Particular solutions in a convex quadrilateral

The vertices are A(0, 0), B(9, 3), C(2, 6) and D(1, 4), anticlockwise. Enclose the lowest eigenvalues of the continuum −∇² with hard walls.

Bounds are rounded outwards (lower ones down, upper ones up), and the relative error ε is rounded up.

In polar coordinates about a corner, with θ = 0 on the next side and continuous across the polygon, write [ν] = J_ν(0.977r) sin νθ. If ν is a multiple of 180°/angle, this vanishes on both adjacent sides. The sum u of the terms below solves −∇²u = 0.977²u exactly, and is fitted to be small on the walls. Every fit starts from an accurate finite-element estimate of the level.

corner | angle | terms | r, θ at (3, 3) | value there
A | 57.53° | 0.25[3.129] + 0.13[6.258] | 4.243, 26.6° | 0.1069
B | 41.63° | −0.07[4.323] | 6.000, 23.2° | −0.0267
C | 93.37° | −0.25[1.928] + 0.53[3.856] − 1.73[5.784] + 3.55[7.712] | 3.162, 45.0° | −0.0825
D | 167.47° | 1.52[1.075] + 0.08[2.150] − 1.43[3.224] + 1.7[4.299] + 1.78[5.374] + 0.14[6.449] − 3.89[7.524] | 2.236, 77.5° | 1.0033

side | u at its midpoint, corner by corner | proved bound on its size along the side
AB | 0.1353 − 0.1283 = 0.0070 | 0.015
BC | 0.0051 − 0.0111 = −0.0060 | 0.0090
CD | 0.0091 − 0.0042 = 0.0049 | 0.0079
DA | 0.0053 + 0.0009 = 0.0062 | 0.0072

On the disc of radius 1.85 about (3, 3), the angular mean of u is 1.001 J₀(0.977r), whose square integrates to 1.001²π×1.85²(J₀² + J₁²), with J₀ = 0.336 and J₁ = 0.582 at the rim. So ‖u‖ ≥ 2.20. Then ε = (wall maximum)√area/‖u‖ ≤ 0.015√25/2.20 ≤ 0.035, and Moler–Payne puts a level between 0.977²/(1 ± ε), in [0.922, 0.990]. It is λ₁, since finite elements prove λ₂ ≥ 1.92. Longer sums, with the wavenumber refitted, give:

terms | relative error ε | lower | upper | time
16 | 0.017 | 0.938 | 0.972 | 0.1 s
24 | 0.0018 | 0.9534 | 0.9570 | 0.2 s
32 | 0.00026 | 0.95494 | 0.95545 | 0.2 s
40 | 8.7×10⁻⁵ | 0.95511 | 0.95528 | 0.3 s
48 | 3.2×10⁻⁶ | 0.9551929 | 0.9551991 | 0.4 s

With one corner left out and all 32 terms placed at the others, ε is 0.020 without D (ν = 1.075), 0.0035 without A (ν = 3.129), 0.00091 without B (ν = 4.323) and 0.00044 without C (ν = 1.928).

Higher levels are enclosed in the same way, and numbered by finite-element bounds on their neighbours.

level | the one before ≤ | the next ≥ | ε, 48 terms | enclosure
2 | 0.956 | 2.49 | 8.9×10⁻⁶ | 1.938247 to 1.938282
3 | 1.94 | 3.21 | 6.9×10⁻⁶ | 2.520552 to 2.520588
4 | 2.53 | 3.92 | 7.8×10⁻⁶ | 3.261371 to 3.261423